A donor in a prolate valley and a magnetic field

The masses along x, y and z are 1, 1 and 20. In effective atomic units H = ½(p_x + A_x)² + ½(p_y + A_y)² + 0.025p_z² − 1/r, with A = 0.1(−y, x, 0) for a field B = 0.2. Enclose E, the second level with L_z = m = −1 and even parity under z → −z, in the 3D continuum.

Bounds are rounded outwards (lower ones down, upper ones up). Gaps and percentages come from the printed numbers.

Without the attraction the spectrum starts at E₀ = 0.1, the lowest Landau level.

Lowering every inverse mass to 0.05 and dropping the harmonic term leaves a Coulomb level with n = 3, so E ≥ −1/(2·0.05·3²) − 0.1 ≥ −1.2112.

To prove E ≥ ε, show that H − ε has at most one negative eigenvalue. For a share t of the kinetic energy, write H − ε = [t(p² + λ²)/2 − 1/r] + W. The bracket is diagonal in the Sturmians, which are Coulomb functions with the common exponent λ and ⟨1/r⟩ = 1. Its entries are tλn − 1, with n = radial nodes + ℓ + 1, so only the first few are negative. W is a sum of squares ‖Xψ‖². Projecting each Xψ on a few Sturmians can only lower it, and leaves a finite matrix (Bazley–Fox).

Take t = 0.05, λ = 5.1 and ε = −0.5603, so that W = 0.475|p_x − ip_y − 0.1i(x − iy)|² + 0.00025(x² + y²) + 0.00005 in this sector, where |X|² means X†X. Drop the last term, which is positive. Let c₁ to c₈ be ψ's coefficients on (nℓ) = 2p, 3p, 4p, 4f, 5p, 5f, 6p, 6f. The bracket is nonnegative on all others, and on these it gives
  −0.49c₁² − 0.235c₂² + 0.02c₃² + 0.02c₄² + 0.275c₅² + 0.275c₆² + 0.53c₇² + 0.53c₈².
Projected on n ≤ 4, the term in |p_x − ip_y − 0.1i(x − iy)|² adds
  3.617(c₁ + 0.3928c₂ − 0.3193c₃ + 0.3950c₄ − 0.1758c₅ + 0.1408c₆ + 0.001741c₇ − 0.001140c₈)²
  + 3.485(c₂ + 0.03105c₃ − 0.007633c₄ − 0.4753c₅ + 0.3809c₆ + 0.004639c₇ − 0.003037c₈)².
The term in x² + y² adds
  2.262e-5(c₁ − (3/2)c₂ + (3√10/10)c₃ − (2√15/15)c₄ − (√5/10)c₅ + (√30/30)c₆)²
  + 3.958e-5(c₂ − (3√10/5)c₃ + (8√15/105)c₄ + (3√5/5)c₅ − 0.5738c₆ − (2√35/35)c₇ + (2√15/35)c₈)²
  + 2.073e-5(c₃ − (25√2/22)c₅ + 0.6803c₇)²
  + 2.369e-5(c₄ − (29√2/44)c₆ + (3/11)c₈)²
  + 2.998e-6(c₅ − 0.7559c₇)²
  + 1.388e-5(c₆ − 0.4714c₈)².
The sum has the diagonal 3.13, 3.81, 0.392, 0.585, 1.17, 0.852, 0.530, 0.530. Eliminating c₈ down to c₁ gives the pivots 0.530, 0.530, 0.852, 0.565, 0.531, 0.034, 0.376, −0.418. With only one negative pivot, E ≥ −0.5603.

Now every square is projected on n ≤ N + 1 and ℓ ≤ max ℓ + 1. The upper bound is Rayleigh–Ritz's on n ≤ N, with its own λ, and both are checked in interval arithmetic.
N | max ℓ | functions | λ | t | lower | upper | gap/binding | seconds, given λ
3 | 2 | 2 | 5 | 0.049 | −0.55 | 0.05 | 2.6 | 0.04
4 | 3 | 4 | 4.5 | 0.044 | −0.39 | −0.078 | 1.4 | 0.04
6 | 5 | 9 | 4 | 0.039 | −0.220 | −0.104 | 0.51 | 0.04
8 | 7 | 16 | 3 | 0.049 | −0.141 | −0.1180 | 0.10 | 0.04
11 | 10 | 30 | 2.5 | 0.049 | −0.1294 | −0.1240 | 0.024 | 0.05
15 | 14 | 56 | 3 | 0.048 | −0.12771 | −0.12718 | 0.0023 | 0.05
21 | 18 | 108 | 3 | 0.048 | −0.1276003 | −0.127560 | 1.8e-4 | 0.07
29 | 22 | 198 | 3 | 0.048 | −0.12759371 | −0.1275906 | 1.4e-5 | 0.1
41 | 28 | 378 | 4 | 0.027 | −0.127593209 | −0.127593139 | 3.1e-7 | 0.2
The binding energy obeys 0.227593139 ≤ E₀ − E ≤ 0.227593209, and relative gaps use its lower end. The earlier lower bounds fall short of the best upper one by 476% (heaviest mass) and 190% (the worked projection).

At N = 29 and ε = −0.12759371, W = 0.476|p_x − ip_y − 0.1i(x − iy)|² + 0.00024(x² + y²) + 0.001p_z² + 0.00199371. Without the term in |p_x − ip_y − 0.1i(x − iy)|², the bound is −1.06; without x² + y², the bound is −0.1307; without p_z², the bound is −0.1293.

Keeping only the lowest angular momenta, at N = 29 and the same λ, with t searched afresh:
max ℓ | its weight in ψ at N = 41 (uncertified) | lower | upper
1 | 0.3994 | none found | 0.022
3 | 0.2761 | −0.29 | −0.080
5 | 0.2068 | −0.179 | −0.105
7 | 0.0825 | −0.1349 | −0.1183
9 | 0.0257 | −0.1293 | −0.1240

The best Ritz function's moments (uncertified) are ⟨1/r⟩ ≈ 0.304, ⟨x² + y²⟩ ≈ 12.4, ⟨z²⟩ ≈ 3.61, ⟨p_x² + p_y²⟩ ≈ 0.344 and ⟨p_z²⟩ ≈ 1.67.

Other levels, bounded the same way:
sector | level | lower | upper | level − E ≥ | ≤
m = 0, even in z | 1 | −1.04724 | −1.04720 | −0.91965 | −0.91960
m = 0, odd in z | 1 | −0.50350 | −0.50349 | −0.37591 | −0.37589
m = −1, odd in z | 1 | −0.16577 | −0.16575 | −0.03818 | −0.03815
m = −1, even in z | 1 | −0.23059 | −0.23058 | −0.10300 | −0.10298

Varying B:
B | E₀ | binding at least | at most
0.06 | 0.03 | 0.15977 | 0.15978
0.14 | 0.07 | 0.20277 | 0.20278
0.2 | 0.1 | 0.22759 | 0.22760
0.28 | 0.14 | 0.25517 | 0.25518